Can HeH₂³⁺ as a bent triatomic hold together at any size?

Nuclei 1–3, of charges 2, 1, 1, are fixed in the xy plane with R₁₂ = a, R₂₃ = a and an angle of 150° at 2, which the x axis bisects. An electron in ℝ³, at distances r₁, r₂, r₃ from them, has H = −½Δ − 2/r₁ − 1/r₂ − 1/r₃ in atomic units. Does its ground energy E(a), plus the nuclear repulsion, ever fall below He⁺'s −2? If the charges are multiplied by t, below which t* does some size fall under the scaled atom's −2t²?

Bounds are rounded outwards (lower ones down, upper ones up), with coefficients of −1/a² rounded up and sizes after "up to" rounded down. The gap comes from the printed bounds.

The point group is Cs, and no two sites are equivalent. The repulsion is u/a with u = 3/1 + 2/1.93, which with exact distances is between 4.03 and 4.04. So HeH₂³⁺ can be bound only where B = a(−2 − E) exceeds u.

Large a. For any vector field F, ‖∇ψ + Fψ‖² ≥ 0 shows that E is above the least value of W = potential + ½div F − ½F². Take F radial, of size Z(1 − r²/(0.5a)²), within 0.5a of each nucleus Z, and zero elsewhere. There the other charges Z′, at distances xa, attract by at most Φ/a + Gr/a², with Φ = Σ Z′/x and G = Σ Z′/(x(x − 0.5)). So W ≥ −Z²/2 − Φ/a − Gr/a² + (Z²r²/2 − 2Zr)/(0.5a)². Minimizing over r leaves −Z²/2 − Φ/a − (2 + 0.25G/Z)²/(0.5a²). Outside, W is harmonic, and it jumps up on leaving a sphere, so it is no lower. With exact distances and Φ and G rounded up, E is above the least of these:
site 1: Φ = 1/1 + 1/1.93 ≈ 1.52 and G = 1/(1×0.5) + 1/(1.93×1.43) ≈ 2.37, giving −2 − 1.52/a − 10.6/a²;
site 2: Φ = 3/1 ≈ 3 and G = 3/(1×0.5) ≈ 6, giving −0.5 − 3/a − 24.5/a²;
site 3: Φ = 1/1 + 2/1.93 ≈ 2.04 and G = 1/(1×0.5) + 2/(1.93×1.43) ≈ 2.73, giving −0.5 − 2.04/a − 14.4/a².

Small a. E rises with a (Lieb–Simon) from the united atom's −8, so B ≤ u up to a = 4.03/6 ≥ 0.67. Birman–Schwinger floors carry that on. They keep 4 shells of Sturmians a site, and overstate the attraction by giving all later shells the next one's strength, 1/5:
E(0.67) ≥ −4.39 covers a ≤ 4.03/2.39, so up to 1.6.
E(1.6) ≥ −3.15 covers a ≤ 4.03/1.15, so up to 3.5.
E(3.5) ≥ −2.89 covers a ≤ 4.03/0.89, so up to 4.5.
From 4.5 on, the large-a formula gives B ≤ 3.9 ≤ 4.03. So no size of this HeH₂³⁺ is bound. With 1, 2 and 3 shells the steps only get to 1.5, 2.5 and 3.5. It takes 3 steps with 4 shells (60 ms) and 3 steps with 6 shells (0.2 s).

Charges times t, at size a/t, have t² times the energy and t³ times the repulsion, so t* = sup B/u. (Below it the cluster beats one atom and bare nuclei, though it may still break up in other ways.) The floors below use 12 shells, or where starred Neumann bracketing with a sphere around each nucleus. Between rows E rises, and a²E lies above its chord, being a minimum of functions linear in a. That gives a ceiling on B throughout the stretch from the row before. The last column, from Gaussians, is uncertified.
a | E ≥ | B ≤ | B ≤, throughout | B ≈
0.25 | −6.241 | 1.07 | 1.50 | 1.06
0.5 | −4.928 | 1.47 | 1.47 | 1.46
0.75 | −4.145 | 1.61 | 1.62 | 1.61
1 | −3.645 | 1.65 | 1.67 | 1.64
1.25 | −3.309 | 1.64 | 1.67 | 1.63
1.5 | −3.078 | 1.62 | 1.65 | 1.60
2 | −2.797 | 1.60 | 1.68 | 1.56
2.5 | −2.641 | 1.61 | 1.66 | 1.54
3 | −2.546 | 1.64 | 1.67 | 1.53
4 | −2.438 | 1.76 | 1.85 | 1.52
5 | −2.384 | 1.92 | 1.97 | 1.52
6 | −2.356 | 2.14 | 2.16 | 1.52
7.5 | −2.312* | 2.34 | 2.43 | 1.52
10 | −2.213* | 2.13 | 2.60 | 1.52
Beyond 10, the large-a formula gives B ≤ 2.58. At a = 1 a Sturmian trial function has E ≤ −3.633, so B reaches 1.63. The ceiling 2.6 comes from 7.5 ≤ a ≤ 10, where B is really about 1.52, so most of the slack there is in the floors. So 1.63/4.04 ≤ t* ≤ 2.6/4.03, or t* is in [0.403, 0.646], a gap of 60% of the lower end.